The ground-state spin of spins 1 on a ring of 17 with second-neighbour bonds

All 17 sites have spin s = 1. H = Σ J Sᵢ·Sⱼ over 34 bonds:
J = 4 on the path 1–2–…–17, 1–17
J = 1 on 1–3, 1–16, 2–4, 2–17, 3–5, 4–6, 5–7, 6–8, 7–9, 8–10, 9–11, 10–12, 11–13, 12–14, 13–15, 14–16, 15–17
Without diagonalizing, which total spin from 0 to 17 has the least energy E(S)? M is the total Sᶻ.

Bounds are rounded outwards (lower ones down, upper ones up). Differences and the percentage come from the printed bounds.

Lieb–Mattis fails on the loop 1–2–3–1, with its 3 antiferromagnetic bonds. A best collinear state turns 2, 4, 6, 8, 10, 12, 14, 16 down and frustrates 16 bonds, for an energy −85 + 2×19 = −47 and |M| = 1. A matrix-product state certifies E(0) ≤ −83.848. Any sector with a lower bound above that is out.

Split H − 10M into solvable pieces and their symmetry images, whose minima add up to a lower bound. S(A) sums the spins on the sites A, and a ⊗ b → c gives the sizes of two spins and of their sum. M′ is a piece's own M:
  2 S₁·S₂ − 2M′ is least at 1 ⊗ 1 → 0: 2×(−2) − 2×0 = −4 [17 images]
  0.5 S(1,2,3)² − 2M′ is least at spin 1: 0.5×2 − 2×1 = −1 [17 images]
Bonds in several pieces get their full J: 2 + 2×1 = 4 on 1–2 (and bonds equivalent by symmetry). The pieces' fields total 5×2 = 10 on every site. Subtract the squares' s(s+1) terms, 51. The sum is −17×4 − 17×1 − 51 = −136, so at M = S, E(S) ≥ −136 + 10S. That reaches −83.848 at S ≈ 5.22, and excludes S ≥ 6.

A moment bound minimizes ⟨H⟩ requiring only ⟨O†O⟩ ≥ 0 for spin polynomials O of a given degree (at degree 3, scalars and vectors on connected sites), and that S² acts as S(S+1) in the moments used. Optimality adds two facts about a sector's lowest state: ⟨[H, Sᵢ·Sⱼ×Sₖ]⟩ = 0, and ⟨[O, [H, O]]⟩ ≥ 0 for O = Σ c Sᵢ·Sⱼ. Certified bounds on E(S) (costs are for S = 0), with a dash where one wasn't run:
S | multiplets | degree 1 (8 moments, <0.1 s) ≥ | degree 2 (332, 0.4 s) ≥ | + optimality (332, 0.7 s) ≥ | + degree 3 (1457, 5 s) ≥ | trial ≤
0 | 625,992 | −101.981 | −84.472 | −84.404 | −83.897 | −83.848
1 | 1,730,787 | −101.040 | −83.439 | −83.325 | −82.547 | −81.070
2 | 2,448,816 | −99.157 | −81.136 | – | – | –
3 | 2,677,704 | −96.334 | −77.488 | – | – | –
4 | 2,469,624 | −92.570 | −72.683 | – | – | –
5 | 1,983,696 | −87.864 | −66.724 | – | – | –
The spins not listed are already excluded.

Degree 1 removes none; degree 2 removes S = 1 to 5. E(0) is enclosed to 0.049 (0.058% of 83.848). So the ground state has S = 0, and not the collinear 1. The lowest level of another spin lies between −82.547 + 83.848 = 1.301 and −81.07 + 83.897 = 2.827 higher. In H − hM, no higher spin crosses before h = 1.301.

Uncertified, symmetrized ⟨Sᵢ·Sⱼ⟩ at S = 0 in the last relaxation (trial state in brackets), for one bond of each symmetry class: −1.38 (−1.38) on 1–2, 0.58 (0.57) on 1–3.